Traces of powers of H for six Pauli strings on two qubits

Each site has a spin ½ with Pauli matrices X, Y, Z, and a string is a product of these. From symmetries and four moments of the spectrum, bound the lowest eigenvalue E₀ of
  (a) H = Z₁ − Z₁X₂ − Y₁X₂ − X₁Z₂ − Z₁Y₂ − Y₁Y₂
  (b) H = −2Z₁ − 3Z₁X₂ + Y₁X₂ + 3X₁Z₂ − Z₁Y₂ + Y₁Y₂
  (c) H = −Z₁ + Z₁X₂ − Y₁X₂ + 3X₁Z₂ − 2Z₁Y₂ + 3Y₁Y₂

Bounds are rounded outwards (lower ones down, upper ones up). Percentages come from the rounded numbers as printed.

(a) Let τ be the trace divided by 4, which picks out the constant term. Then τ(H) = 0 and τ(H²) = 1 + 1 + 1 + 1 + 1 + 1 = 6. The commuting pairs give
  2(Z₁)(−Z₁X₂) = −2X₂
  2(Z₁)(−Z₁Y₂) = −2Y₂
  2(−Z₁X₂)(−X₁Z₂) = 2Y₁Y₂
  2(−Z₁X₂)(−Y₁Y₂) = 2X₁Z₂
  2(−Y₁X₂)(−X₁Z₂) = −2Z₁Y₂
  2(−Y₁X₂)(−Z₁Y₂) = −2X₁Z₂
  2(−X₁Z₂)(−Z₁Y₂) = −2Y₁X₂
  2(−X₁Z₂)(−Y₁Y₂) = 2Z₁X₂
so H² = 6 − 2X₂ − 2Y₂ + 2Y₁Y₂ − 2Z₁Y₂ − 2Y₁X₂ + 2Z₁X₂. Pairing equal strings, τ(H³) = −2 + 2 + 2 − 2 = 0 and τ(H⁴) = 6² + 2² + 2² + 2² + 2² + 2² + 2² = 60.

By Samuelson's inequality, a value taken by a fraction w of a list is within √(variance·(1/w − 1)) of its mean. With w = 1/4, E₀ ≥ −√(6·3) = −3√2 ≥ −4.2427.

The same inequality holds for the spectrum of (H − 3/2)². For (H − a)², the mean is τ(H²) + a² and the variance is τ(H⁴) − τ(H²)² − 4aτ(H³) + 4a²τ(H²). Here the mean is 6 + 9/4 = 33/4 and the variance is 60 − 36 + 54 = 78. So (E₀ − 3/2)² ≤ 33/4 + √(78·3) = 33/4 + 3√26, and E₀ ≥ −3.3526.

The best mixed state proportional to (H − b)² has as its energy the lower root of τ(H²)x² − τ(H³)x − τ(H²)². From 6x² − 36 = 0, E₀ ≤ −√6 ≤ −2.4494. To do better, take the state (unnormalized, with Z = 1 on ↑):
  3|↑↑⟩ + (3 − i)|↑↓⟩ + (6 − 2i)|↓↑⟩ − 6|↓↓⟩ on sites 1 and 2, with ⟨Z₁⟩ = −3/5, ⟨X₁Z₂⟩ = 72/95, ⟨Y₁X₂⟩ = 0, ⟨Y₁Y₂⟩ = 4/5, ⟨Z₁X₂⟩ = 18/19, ⟨Z₁Y₂⟩ = 18/95
This gives ⟨H⟩ = −3/5 − 18/19 − 72/95 − 18/95 − 4/5 = −313/95 ≤ −3.2947.

Hence −3.3526 ≤ E₀ ≤ −3.2947, a gap of 1.8% of the trial energy's depth below the spectrum's mean (at 0). Numerically (uncertified) E₀ ≈ −3.3014, so the lower bound has 88% of the slack.

(b) Here τ(H²) = 4 + 9 + 1 + 9 + 1 + 1 = 25. The commuting pairs give
  2(−2Z₁)(−3Z₁X₂) = 12X₂
  2(−2Z₁)(−Z₁Y₂) = 4Y₂
  2(−3Z₁X₂)(3X₁Z₂) = −18Y₁Y₂
  2(−3Z₁X₂)(Y₁Y₂) = −6X₁Z₂
  2(Y₁X₂)(3X₁Z₂) = −6Z₁Y₂
  2(Y₁X₂)(−Z₁Y₂) = 2X₁Z₂
  2(3X₁Z₂)(−Z₁Y₂) = 6Y₁X₂
  2(3X₁Z₂)(Y₁Y₂) = 6Z₁X₂
so H² = 25 + 12X₂ + 4Y₂ − 18Y₁Y₂ − 4X₁Z₂ − 6Z₁Y₂ + 6Y₁X₂ + 6Z₁X₂. Pairing equal strings, τ(H³) = −3·6 + 6 + 3·(−4) + 6 − 18 = −36 and τ(H⁴) = 25² + 12² + 4² + 18² + 4² + 6² + 6² + 6² = 1233.

With w = 1/4, E₀ ≥ −√(25·3) = −5√3 ≥ −8.6603.

The same inequality holds for the spectrum of (H − 7/2)². Here the mean is 25 + 49/4 = 149/4 and the variance is 1233 − 625 + 504 + 1225 = 2337. So (E₀ − 7/2)² ≤ 149/4 + √(2337·3) = 149/4 + 3√779, and E₀ ≥ −7.4992.

From 25x² + 36x − 625 = 0, E₀ ≤ −5.7715. To do better, take the state:
  5|↑↑⟩ + 5|↑↓⟩ − 3|↓↑⟩ + 3|↓↓⟩ on sites 1 and 2, with ⟨Z₁⟩ = 8/17, ⟨X₁Z₂⟩ = ⟨Y₁Y₂⟩ = −15/17, ⟨Y₁X₂⟩ = ⟨Z₁Y₂⟩ = 0, ⟨Z₁X₂⟩ = 1
This gives ⟨H⟩ = −2·(8/17) − 3 + 3·(−15/17) − 15/17 = −127/17 ≤ −7.4705.

Hence −7.4992 ≤ E₀ ≤ −7.4705, a gap of 0.38% of the trial energy's depth below the spectrum's mean (at 0). Numerically E₀ ≈ −7.4903, so the upper bound has 69% of the slack.

(c) Here τ(H²) = 1 + 1 + 1 + 9 + 4 + 9 = 25. The commuting pairs give
  2(−Z₁)(Z₁X₂) = −2X₂
  2(−Z₁)(−2Z₁Y₂) = 4Y₂
  2(Z₁X₂)(3X₁Z₂) = 6Y₁Y₂
  2(Z₁X₂)(3Y₁Y₂) = 6X₁Z₂
  2(−Y₁X₂)(3X₁Z₂) = 6Z₁Y₂
  2(−Y₁X₂)(−2Z₁Y₂) = −4X₁Z₂
  2(3X₁Z₂)(−2Z₁Y₂) = 12Y₁X₂
  2(3X₁Z₂)(3Y₁Y₂) = 18Z₁X₂
so H² = 25 − 2X₂ + 4Y₂ + 6Y₁Y₂ + 2X₁Z₂ + 6Z₁Y₂ + 12Y₁X₂ + 18Z₁X₂. Pairing equal strings, τ(H³) = 18 − 12 + 3·2 − 2·6 + 3·6 = 18 and τ(H⁴) = 25² + 2² + 4² + 6² + 2² + 6² + 12² + 18² = 1189.

With w = 1/4, E₀ ≥ −√(25·3) = −5√3 ≥ −8.6603.

The same inequality holds for the spectrum of (H − 7/2)². Here the mean is 25 + 49/4 = 149/4 and the variance is 1189 − 625 − 252 + 1225 = 1537. So (E₀ − 7/2)² ≤ 149/4 + √(1537·3) = 149/4 + √4611, and E₀ ≥ −6.7545.

From 25x² − 18x − 625 = 0, E₀ ≤ −4.6529. To do better, take the state:
  6|↑↑⟩ + (3 + 5i)|↑↓⟩ − 5|↓↑⟩ + (3 + 4i)|↓↓⟩ on sites 1 and 2, with ⟨Z₁⟩ = 1/6, ⟨X₁Z₂⟩ = −59/60, ⟨Y₁X₂⟩ = 49/60, ⟨Y₁Y₂⟩ = −11/20, ⟨Z₁X₂⟩ = 11/20, ⟨Z₁Y₂⟩ = 5/6
This gives ⟨H⟩ = −1/6 + 11/20 − 49/60 + 3·(−59/60) − 2·(5/6) + 3·(−11/20) = −67/10 = −6.7.

Hence −6.7545 ≤ E₀ ≤ −6.7, a gap of 0.81% of the trial energy's depth below the spectrum's mean (at 0). Numerically E₀ ≈ −6.7135, so the lower bound has 75% of the slack.